Ground-state phase diagram of the hard-core lattice gas on the square lattice

The infinite square lattice consists of the integer points (x, y), with metric R² = x² + y². Each site has an occupation n = 0 or 1, and H = Σ V nᵢnⱼ − Σ μ nᵢ, counting each pair once, with couplings labelled by symmetry class. No two particles may form a pair of class 1, 2, 3 or 4.

class | R² | example | pairs per site
1 | 1 | (0,0) to (1,0) | 2
2 | 2 | (0,0) to (1,1) | 2
3 | 4 | (0,0) to (2,0) | 2
4 | 5 | (0,0) to (2,1) | 4
5 | 8 | (0,0) to (2,2) | 2
7 | 10 | (0,0) to (3,1) | 4
8 | 13 | (0,0) to (3,2) | 4

Bound the ground-state energy per site, E₀, for all real V₅, V₇, V₈ and μ.

With spatial averages θ = ⟨n⟩ and P = ⟨nᵢnⱼ⟩, the energy per site is E = −μθ + 2V₅P₅ + 4V₇P₇ + 4V₈P₈. An inequality that holds in every state of a small cluster can be averaged over all the cluster's symmetry images. That makes it a linear constraint on these moments in any configuration, periodic or not. Below, a, b, c, … are the values on a cluster's sites, in order, and brackets give the classes of their pairs.

On the 5-site cluster a (1,−1), b (0,0), c (1,0), d (0,1), e (3,2) [ab, ac, ad, bc, bd, cd excluded; ce in class 5; de in 7; ae, be in 8], L₁ = ⟨e(1−a)(1−b)(1−c)(1−d)⟩ = θ − P₅ − P₇ − 2P₈ ≥ 0.
On the 6-site cluster a (1,0), b (2,0), c (0,1), d (1,1), e (0,2), f (3,3) [ab, ac, ad, ae, bc, bd, cd, ce, de excluded; be, df in 5; bf, ef in 7; af, cf in 8], L₂ = ⟨be(1−f) + f(1−a)(1−b)(1−c)(1−d)(1−e)⟩ = θ − 2P₇ − 2P₈ ≥ 0.
On a (−1,0), b (0,0), c (1,0), d (2,0), e (−1,1), f (0,1), g (1,1), k (2,1), l (0,2), m (1,2), o (2,2), add these lines, whose means follow the arrows:
  a − (b + c + d + e + f + g + k + l + m + o) → −9θ
  bo + dl − am → P₅
  de + eo − ak → P₇
  −ao → −P₈
  ek − ad → 0, in a further class 6, with R² = 9
Over 21 allowed states the least sum is −1, so L₃ = 1 − 9θ + P₅ + P₇ − P₈ ≥ 0.
On a (−1,0), b (0,0), c (1,0), d (2,0), e (−1,1), f (0,1), g (1,1), k (2,1), l (−1,2), m (0,2), o (1,2), p (2,2), add:
  e + k − 2(a + b + c + d + f + g + l + m + o + p) → −18θ
  2(ao + bp + cl + dm) → 8P₅
  −(ak + de + ep + kl) → −4P₇
  2(ap + dl) → 4P₈
  2(ad + lp) − 4ek → 0, in class 6
Over 26 allowed states the least sum is −2, so L₄ = 1 − 9θ + 4P₅ − 2P₇ + 2P₈ ≥ 0.
On a (0,−1), b (1,−1), c (2,−1), d (−1,0), e (0,0), f (1,0), g (2,0), k (−1,1), l (0,1), m (1,1), o (2,1), p (0,2), r (1,2), s (2,2), add:
  3(c + s) − 2(a + b + d + e + f + g + k + l + m + o + p + r) → −18θ
  2(ao + bk + dr + gp) − 3(cl + es) → 2P₅
  5(cd + ks) + 2(ar + bp + do + gk) − 3(bs + cr) → 12P₇
  −3(as + ck + cp + ds) → −12P₈
  2(ap + br + dg + ko) − 8cs → 0, in class 6
Over 42 allowed states the least sum is −2, so L₅ = 1 − 9θ + P₅ + 6P₇ − 6P₈ ≥ 0.
On the sites of L₅, add:
  4(c + s) − (a + b + d + e + f + g + k + l + m + o + p + r) → −4θ
  ao + bk + dr + gp − 4(cl + es) → −4P₅
  ar + bp + do + gk − 4(bs + cr) → −4P₇
  −4(as + ck + cp + ds) → −16P₈
  ap + br + dg + ko − 4cs → 0, in class 6
Over 42 allowed states the least sum is −1, so L₆ = 1 − 4θ − 4P₅ − 4P₇ − 16P₈ ≥ 0.

These, with the obvious P₅ ≥ 0, P₇ ≥ 0 and P₈ ≥ 0, enclose a polytope with 7 vertices. As E is linear, its least value at a vertex bounds E₀ from below.

vertex | k with Lₖ = 0 | θ | P₅ | P₇ | P₈ | E
I | 1, 2 | 0 | 0 | 0 | 0 | 0
II | 1, 3, 5, 6 | 1/8 | 1/8 | 0 | 0 | (2V₅ − μ)/8
III | 1, 2, 3, 4, 6 | 1/8 | 1/16 | 1/16 | 0 | (V₅ + 2V₇ − μ)/8
IV | 2, 3, 4, 5, 6 | 1/9 | 0 | 1/36 | 1/36 | (V₇ + V₈ − μ)/9
V | 3, 4, 5 | 1/9 | 0 | 0 | 0 | −μ/9
VI | 2, 4 | 1/10 | 0 | 1/20 | 0 | (2V₇ − μ)/10
VII | 1, 2, 5, 6 | 1/12 | 0 | 0 | 1/24 | (2V₈ − μ)/12

Periodic structures realize these:
I: the empty lattice.
II: particles only at (0,0), with periods (2,2), (2,−2) (8-site 2√2×2√2 cell).
III: particles only where 3x − y ≡ 0 mod 8 (8-site cell).
IV: particles only where 3x − y ≡ 0 mod 9 (9-site cell).
V: particles only at (0,0), with periods (3,0), (0,3) (9-site 3×3 cell).
VI: particles only where 3x − y ≡ 0 mod 10 (10-site √10×√10 cell).
VII: particles only where 3x + 2y ≡ 0 mod 12 (12-site cell).

As all 7 are realized, the bound is always exact. A realized vertex is a ground state wherever no adjacent vertex (in brackets) is lower, for example:
V: μ ≥ 0 (I), 18V₅ ≥ μ (II), 9V₅ + 18V₇ ≥ μ (III), V₇ + V₈ ≥ 0 (IV), 18V₇ + μ ≥ 0 (VI), 6V₈ + μ ≥ 0 (VII).
VI: μ ≥ 2V₇ (I), 5V₅ + 2V₇ ≥ μ (III), 10V₈ ≥ 8V₇ + μ (IV), 18V₇ + μ ≤ 0 (V).
VII: μ ≥ 2V₈ (I), 6V₅ ≥ 4V₈ + μ (II), 3V₅ + 6V₇ ≥ 4V₈ + μ (III), 4V₇ ≥ 2V₈ + μ (IV), 6V₈ + μ ≤ 0 (V).

The last table starts from the box in which each moment has its own range, and admits the Lₖ by cluster size. It counts the region's vertices and those that a structure realizes. The searches whose results were kept took 0.6 s, with candidate clusters and inequalities already listed.

inequalities | vertices | realized | relative volume
none | 16 | 1 | 408000
up to 5 sites | 5 | 1 | 8490
up to 6 sites | 6 | 1 | 6370
up to 11 sites | 6 | 4 | 1.14
up to 12 sites | 7 | 6 | 1.11
up to 14 sites | 7 | 7 | 1.00